Weighted Anderson clusters for a spin-(1, ½, 1, 1) Heisenberg strip with four sites, two triangles and two hexagons per cell

Each cell n ∈ ℤ has spins aₙ, bₙ, cₙ and dₙ of lengths 1, ½, 1 and 1 (ħ = 1), and

H = Σₙ [aₙ·bₙ + bₙ·cₙ + aₙ·dₙ + dₙ·cₙ₊₁ + bₙ·aₙ₊₁ + cₙ·bₙ₊₁ + cₙ·aₙ₊₁].

Bound the ground-state energy per cell, e, by sharing each coupling among its copies in a finite cluster, equally and then optimally.

Gaps come from the printed, rounded bounds.

If the translates of K add up to H, then e is at least K's lowest level. All bounds are verified and rounded outwards. On the consecutive sites a₁, b₁, c₁, d₁, a₂, b₂, c₂ (written a₁…c₂), equal shares give

K = (1/2) (a₁·b₁ + a₂·b₂ + b₁·c₁ + b₂·c₂) + a₁·d₁ + d₁·c₂ + b₁·a₂ + c₁·b₂ + c₁·a₂.

The lowest sectors of K begin at −5.988 for total spin 0 (21 multiplets), −6.1602 for 1 (51), −5.009 for 2 (55) and −3.113 for 3 (39). So e ≥ −6.161.

The lowest multiplet has ⟨a₁·b₁⟩ = −0.33 and ⟨a₂·b₂⟩ = 0.24; ⟨b₁·c₁⟩ = 0.24 and ⟨b₂·c₂⟩ = −0.33. To first order, moving part of a positive coupling to a copy with a higher mean raises the level. Optimizing and rounding gives

K = 0.25 a₁·b₁ + 0.75 a₂·b₂ + 0.75 b₁·c₁ + 0.25 b₂·c₂ + a₁·d₁ + d₁·c₂ + b₁·a₂ + c₁·b₂ + c₁·a₂.

The lowest sectors of K begin at −5.451 for total spin 0, −5.944 for 1, −4.901 for 2 and −3.015 for 3. So e ≥ −5.944.

Matrix-product states of bond dimension χ give e ≤ −3.819 (χ = 2), −4.364 (χ = 4), −4.570 (χ = 8), −4.682 (χ = 16), −4.750 (χ = 32) and −4.770 (χ = 48). For 7 of the 12 clusters tried, picked by their results, the table has the lower bound with equal shares, that level's total spin, and the bound with optimized shares. A gap is the distance to −4.770 as a fraction of |e| ≈ 4.770.

cluster | spins | states | equal shares | total spin | gap | optimized | gap | time
c₁…a₃ | 7 | 1458 | −5.822 | 3/2 | 22% | −5.822 | 22% | 0.02 s
a₁…d₂ | 8 | 2916 | −5.989 | 1 | 26% | −5.584 | 17% | 0.1 s
b₁…a₃ | 8 | 2916 | −5.983 | 1 | 25% | −5.665 | 19% | 0.1 s
c₁…b₃ | 8 | 2916 | −5.983 | 1 | 25% | −5.665 | 19% | 0.1 s
d₁…c₃ | 8 | 2916 | −5.989 | 1 | 26% | −5.584 | 17% | 0.1 s
a₁…a₃ | 9 | 8748 | −5.776 | 1 | 21% | −5.262 | 10% | 0.4 s
a₁…b₃ | 10 | 17496 | −5.447 | ½ | 14% | −5.219 | 9.4% | 1 s

So −5.219 ≤ e ≤ −4.770. The lower bound comes from the row a₁…b₃, by a separate certificate that is not printed. On a₁…d₂ optimizing gains 0.405. With the rest kept equal, reweighting aₙ·bₙ alone recovers 84% of the unrounded gain; bₙ·cₙ alone, 19%; aₙ·dₙ alone, 3% (separate gains need not add up).

On a₁…b₃, the rounded shares below, listed from left to right, prove e ≥ −5.221. This cluster's −5.219 in the table above uses the shares before rounding. At the optimum, some state of the lowest level gives all copies of a term one mean. The means are uncertified.

term | copies' means at equal shares | new shares | common mean at the optimum | trial state
aₙ·bₙ | −0.69, 0.09, −0.53 | 0.03, 0.79, 0.18 | −0.255 | −0.437
bₙ·cₙ | −0.58, −0.22 | 0.17, 0.83 | −0.263 | −0.437
aₙ·dₙ | −1.38, −1.72 | 0.62, 0.38 | −1.502 | −1.408
dₙ·cₙ₊₁ | −1.55 | 1 | −1.470 | −1.409
bₙ·aₙ₊₁ | 0.01, −0.46 | 0.34, 0.66 | −0.416 | −0.322
cₙ·bₙ₊₁ | −0.59, −0.24 | 0.7, 0.3 | −0.449 | −0.321
cₙ·aₙ₊₁ | −0.96, −0.88 | 0.49, 0.51 | −0.864 | −0.436

With coupling J on cₙ·aₙ₊₁, the cluster a₁…c₂ has these rounded best shares. The upper bounds use χ ≤ 16.

J | equal-share bound | shares of aₙ·bₙ | bₙ·cₙ | e ≥ | e ≤
0.25 | −5.434 | 0.55, 0.45 | 0.45, 0.55 | −5.432 | −4.953
0.5 | −5.558 | 0.25, 0.75 | 0.75, 0.25 | −5.402 | −4.787
1.5 | −6.957 | 0, 1 | 1, 0 | −6.50001 | −5.165
2 | −7.938 | 0, 1 | 1, 0 | −7.00001 | −5.870